Moment bounds for a ligand-bridged chain of ions of spin 1/2, 3/2 and 1/2, with an extra electron

The cluster has seven orbitals and 10 electrons, with model parameters in eV:
- ions A and C: orbital d₁ at ε = 1; U = 4
- ligands L and M: orbital p at ε = −4; U = 4
- ion B: orbitals d₁, d₂ and d₃ at ε = −4.6; U = 4, J = 0.6
Each atom has Σ εᵢnᵢ + U Σ nᵢ↑nᵢ↓, plus Kanamori's (U − 5J/2)nᵢnⱼ − 2J Sᵢ·Sⱼ + J(c†ᵢ↑c†ᵢ↓cⱼ↓cⱼ↑ + h.c.) for each pair of its orbitals. The hopping −t Σσ (c†ᵢσ cⱼσ + h.c.) has t = 0.8 for A(d₁)–L(p), B(d₁)–L(p), B(d₁)–M(p) and C(d₁)–M(p).

E(S) is this finite model's lowest energy with total spin S, measured from −8.2 eV, the rounded minimum without hopping. Do high-degree operators on single atoms or bilinears between atoms give the better lower bound?

Bounds are rounded outwards (lower ones down, upper ones up). Gaps and percentages come from the printed numbers.

Writing n(s) for n electrons with spin s, the interacting atoms have these lowest energies at and near their fillings:
- A and C: 0(0) at 0; 1(1/2) at 1; 2(0) at 6
- L and M: 0(0) at 0; 1(1/2) at −4; 2(0) at −4
- B: 2(0) at −5.8; 2(1) at −7; 3(1/2) at −5.4; 3(3/2) at −7.2; 4(0) at −1; 4(1) at −2.2

Without hopping, a lowest state has 1(1/2) on A, 2(0) on L, 3(3/2) on B, 2(0) on M and 2(0) on C, at 1 − 4 − 7.2 − 4 + 6. With it, numerical eigenvectors give E(0) ≤ −0.4496, E(1) ≤ −0.4678 and E(2) ≤ −0.4832. For certified lower bounds we minimize ⟨H⟩ over symmetric moments that make ⟨X†Y⟩ positive semidefinite for X and Y in one list for the whole cluster, in a state annihilated by Σnᵢ − 10, by the total Sᶻ − S and S⁺, and by operators that lead to an impossible sector. The list always has 1, c, c† and the bilinears within each atom.

One route adds the bilinears between atoms, which gives the D, Q and G conditions. The other makes each interacting atom's density matrix positive, and adds the spin-½ parts of its cubic operators c†cc and quintic ones c†c†ccc, with adjoints, in which just one orbital, a hopping one, appears an odd number of times. For example, with B's orbitals numbered in order, the commutator of c₁↑ with that atom's energy is −4.6c₁↑ + 4n₁↓c₁↑ + 2.2n₂↑c₁↑ + 2.8n₂↓c₁↑ − 0.6S⁻₂c₁↓ + 0.6c†₁↓c₂↓c₂↑ + 2.2n₃↑c₁↑ + 2.8n₃↓c₁↑ − 0.6S⁻₃c₁↓ + 0.6c†₁↓c₃↓c₃↑. Spin dressing adds Sᶻc↑ + S⁻c↓, with an ion's spin and another atom's hopping electron.

constraints | moments for each S | seconds | E(0) ≥ | E(1) ≥ | E(2) ≥ | gap/|E(1)|
atomic density matrices | 63, 119, 119 | 0.4 | −0.830 | −0.749 | −0.4833 | 60%
those + cubic | 91, 175, 175 | 1 | −0.573 | −0.5623 | −0.4833 | 20%
those + cubic + quintic | 131, 255, 255 | 1.9 | −0.5468 | −0.5427 | −0.4833 | 16%
DQG | 138, 319, 319 | 0.9 | −0.4558 | −0.685 | −0.4833 | 46%
DQG + atomic density matrices | 157, 357, 357 | 2.1 | −0.4523 | −0.5041 | −0.4833 | 7.8%
both routes | 209, 461, 461 | 3.2 | −0.4521 | −0.4838 | −0.4833 | 3.4%
both + spin dressing | 330, 728, 728 | 7.5 | −0.4503 | −0.4800 | −0.4833 | 2.6%

For the triplet, which hopping takes down to −0.468 eV, DQG leaves 2.9 times the gap that the atomic route does. The trial states put the triplet 15.4 meV above the quintet, and the table proves at least 3.2 meV. These are some uncertified optimal moments for S = 1, each rounded on its own, where a hop is Σσ (c†c + h.c.).

mean of | first row | with cubic | DQG | last row | trial state, symmetrized
electrons in A(d₁) | 1.116 | 1.236 | 1.255 | 1.270 | 1.378
electrons in L(p) | 1.931 | 1.947 | 1.964 | 1.956 | 1.957
electrons in B(d₁) | 1.044 | 1.248 | 1.058 | 1.236 | 1.331
electrons in B(d₂) | 1.431 | 1.192 | 1.252 | 1.156 | 1.000
spin squared on A | 0.663 | 0.572 | 0.559 | 0.547 | 0.466
spin squared on B | 2.136 | 2.642 | 2.705 | 2.775 | 3.163
hop A(d₁)–L(p) | 0.447 | 0.347 | 0.257 | 0.298 | 0.281
hop L(p)–B(d₁) | 0.463 | 0.337 | 0.261 | 0.292 | 0.290
spin product of A and B | −0.424 | −0.513 | −0.489 | −0.389 | −0.421

Scaling every hopping changes the comparison as follows, leaving out S = 2 (within 1 meV throughout).

S | factor | E(S) ≤ | with cubic | gap | DQG | gap
0 | 0.25 | −0.027172 | −0.0366 | 35% | −0.027200 | 0.10%
0 | 0.5 | −0.10943 | −0.1457 | 33% | −0.10986 | 0.39%
0 | 2 | −1.9281 | −2.090 | 8.4% | −1.9683 | 2.1%
0 | 4 | −7.1585 | −7.445 | 4.0% | −7.2023 | 0.61%
1 | 0.25 | −0.0300 | −0.0360 | 20% | −0.300 | 900%
1 | 0.5 | −0.1193 | −0.1432 | 20% | −0.377 | 216%
1 | 2 | −1.8415 | −2.056 | 12% | −1.944 | 5.6%
1 | 4 | −7.0656 | −7.266 | 2.8% | −7.0676 | 0.028%